A one-dimensional complex A₃B with contact forces

The real line holds three bosons A of mass 3 and charge −1 and one particle B of mass 1 and charge 4. H = Σpᵢ²/2mᵢ + Σgᵢⱼδ(xᵢ − xⱼ) over six pairs (ħ = 1), with the charges' products g(AA) = 1 and g(AB) = −4. Is A₃B stable, and where is the bottom E of its spectrum?

Decimal bounds, including those on the margin of stability, are rounded outwards (lower ones down, upper ones up). Percentages come from the printed bounds.

A pair of reduced mass μ has the cusp exp(−κ|x|), with κ = −μg: κ(AA) = −1 × 3/2 = −3/2 and κ(AB) = 4 × 3/4 = 3. So AB is bound at −½ × 3 × 4 = −6.

Hall–Post: the internal kinetic energy is the sum of the pairs' relative ones with weights (mᵢ + mⱼ)/10, and each weight divides that pair's energy. Dropping the AA repulsion leaves E ≥ −3 × 6/(2/5) = −45.

Barta: E is at least the least Hψ/ψ of any positive ψ. The product ψ of the six cusps cancels every δ, and decays in each gap at the rate a = Σκ of the pairs spanning it. With vᵢ = −∂ᵢ ln ψ/mᵢ, the two orderings up to reflection have
ordering | a | v | Hψ/ψ = −Σ½mv²
AAAB | 0, 3, 9 | 0, −1, −2, 9 | −3/2 − 6 − 81/2 = −48
AABA | 0, 3, 0 | 0, −1, 3, 0 | −3/2 − 9/2 = −6
The least value, in AAAB, proves E ≥ −48. The rate between A and A₂B is 0, so ψ is not normalizable and is no trial state.

The v need not be a gradient. Squaring ∂ᵢ + mᵢvᵢ proves E ≥ −max Σ½mv² whenever the separation speeds of two neighbours, before and after their exchange, add up to at least −2g: −2 for AA and 8 for AB. The optimum rounds to this, with v reversed and negated in mirror images.
ordering | v | Σ½mv²
AAAB | 0, −0.47, −1.47, 5.82 | 20.5089
AABA | −1.11, −2.11, 1.89, 2.6 | 20.45235
In AAAB, for instance, AA has 2 × (−0.47) = −0.94, AA has 2 × (−1) = −2 and AB has 7.29 + 0.71 = 8 with AABA. Hence E ≥ −20.5089.

For an upper bound, let the rate in a gap depend freely on the two groups that it separates: a = 3.4 for A–A₂B, 7 for B–A₃ and 5.9 for A₂–AB.
ordering | probability | v | Σ½mv² | contacts Σga
AAAB | 0.3269 | −17/15, −5/6, −11/30, 7 | 27.67 | 3.4 + 5.9 − 28 = −18.7
AABA | 0.6731 | −17/15, −5/6, 2.5, 17/15 | 8.020 | 3.4 − 23.6 − 13.6 = −33.8
The unrounded entries give E ≤ −14.4194, and sums of 3, 8 and 24 such functions, with identical particles told apart and then symmetrized, give −15.3829, −15.6711 and −15.7547 (0.77 s).

Against E ≤ −15.7547, relative gaps are 186% for Hall–Post, 205% for Barta and 30% for the unrounded v, whose bound is −20.4848 (5 ms). Dropping the AA repulsion lowers that to −24.317. Uncertified, the optimum's multipliers (and the trial state) give probability 0.427 (0.607) to AABA and 0.573 (0.393) to AAAB, while ⟨δ⟩ is 0.74 (1.59) for AA and 3.60 (3.03) for AB.

The same bound on the fragments gives thresholds of at least −13.2426 for A + A₂B, −6 for A₂ + AB and 0 for B + A₃. So A₃B is stable, by at least 2.5121, or about 16% of |E|.